Two unequal rooms joined by two doors

The hard box 0 < x < 10, 0 < y < 6 has a thin hard wall at x = 7, open for 0 < y < 1 and 4 < y < 5. Bound the lowest levels of the continuum −∇².

Bounds, including those on the lowest level's shift, are rounded outwards (lower ones down, upper ones up). Gaps, percentages and the shift come from the printed numbers.

Without the wall, the first levels are 17π²/450 = 0.3729 and 61π²/900 = 0.6689. With the doors shut, the first is 85π²/1764 = 0.4755762. At energy E, the mode sin qy with q = mπ/6 has κ = √(q² − E), and with unit value at the wall and zero at both ends, its slope drops there by D = κ(coth 7κ + coth 3κ).

Weinstein's method lowers the levels by relaxing ψ = 0 on the wall to the single condition ∫gψ dy = 0. Take g = 4 on (1, 1.25), 5 on (1.25, 3.75), 12 on (3.75, 4), 8 on (5, 5.25) and 2 on (5.25, 6), so that G = ∫g sin qy dy = [4 cos(q) + cos(5q/4) + 7 cos(15q/4) − 12 cos(4q) + 8 cos(5q) − 6 cos(21q/4) − 2 cos(6q)]/q. At E = 0.472:

m | κ | D | G | G²/D ≤
1 | 0.4447969i | −15.766 | 15.6489 | −15.53
2 | 0.7903 | 1.595 | 1.0184 | 0.66
3 | 1.4126 | 2.826 | −1.031 | 0.38
4 | 1.9785 | 3.957 | −1.368 | 0.48
5 | 2.526 | 5.052 | 0.653 | 0.09
6 | 3.0656 | 6.131 | −5.575 | 5.07
7 | 3.600 | 7.200 | 2.311 | 0.75
8 | 4.132 | 8.264 | −0.597 | 0.05
9 | 4.662 | 9.324 | −2.534 | 0.69
10 | 5.191 | 10.38 | 3.850 | 1.43

The later terms add at most 2.27, for a total of at most −3.66. A negative total means that the constraint removes the one level below E, so λ₁ ≥ 0.472. From above, let ψ solve −∇²ψ = Eψ in each room. Across the doors it is piecewise linear, with 0 at the ends and 1 at 0.5 and 3 at 4.5. Its transform is F = [4 sin(q/2) − 2 sin(q) − 6 sin(4q) + 12 sin(9q/2) − 6 sin(5q)]/q². At E = 0.475:

m | κ | D | F | F²D ≤
1 | 0.44815658i | −99.56 | 1.1833 | −139.4
2 | 0.7884 | 1.591 | −1.222 | 2.4
3 | 1.4115 | 2.824 | 1.343 | 5.1
4 | 1.978 | 3.956 | 0.395 | 0.7
5 | 2.5256 | 5.051 | −0.500 | 1.3
6 | 3.065 | 6.130 | 1.621 | 16.2
7 | 3.600 | 7.200 | −0.433 | 1.4
8 | 4.1317 | 8.263 | 0.296 | 0.8
9 | 4.6617 | 9.323 | 0.870 | 7.1
10 | 5.190 | 10.38 | −0.681 | 4.9

The later terms add at most 11.3, for a total of at most −88.2. This has the sign of ∫|∇ψ|² − Eψ², so λ₁ ≤ 0.475. With several functions of each kind the sums become matrices, whose negative eigenvalues count the levels. The first row below starts afresh, with a constant g on each piece of wall and a single hat function in each door, and later rows subdivide these, most finely near the wall's tips.

functions g, ψ | λ₁ | λ₂ | λ₃ | λ₄ | λ₁'s gap/shift | time
2, 2 | 0.4713 to 0.4740 | 1.049 to 1.073 | 1.222 to 1.294 | 1.325 to 1.350 | 120% | 0.1 s
9, 5 | 0.47307 to 0.47364 | 1.067 to 1.071 | 1.289 to 1.293 | 1.338 to 1.346 | 25% | 0.2 s
18, 12 | 0.47325 to 0.47341 | 1.068 to 1.070 | 1.290 to 1.292 | 1.340 to 1.343 | 7.1% | 0.2 s
37, 29 | 0.473322 to 0.473334 | 1.069 to 1.070 | 1.291 to 1.292 | 1.341 to 1.342 | 0.54% | 0.4 s

The shift of λ₁ from the shut room is 0.002242 to 0.002255, and the table divides by the first. That is 2.2% of what removing the wall would give, with 33% of it open.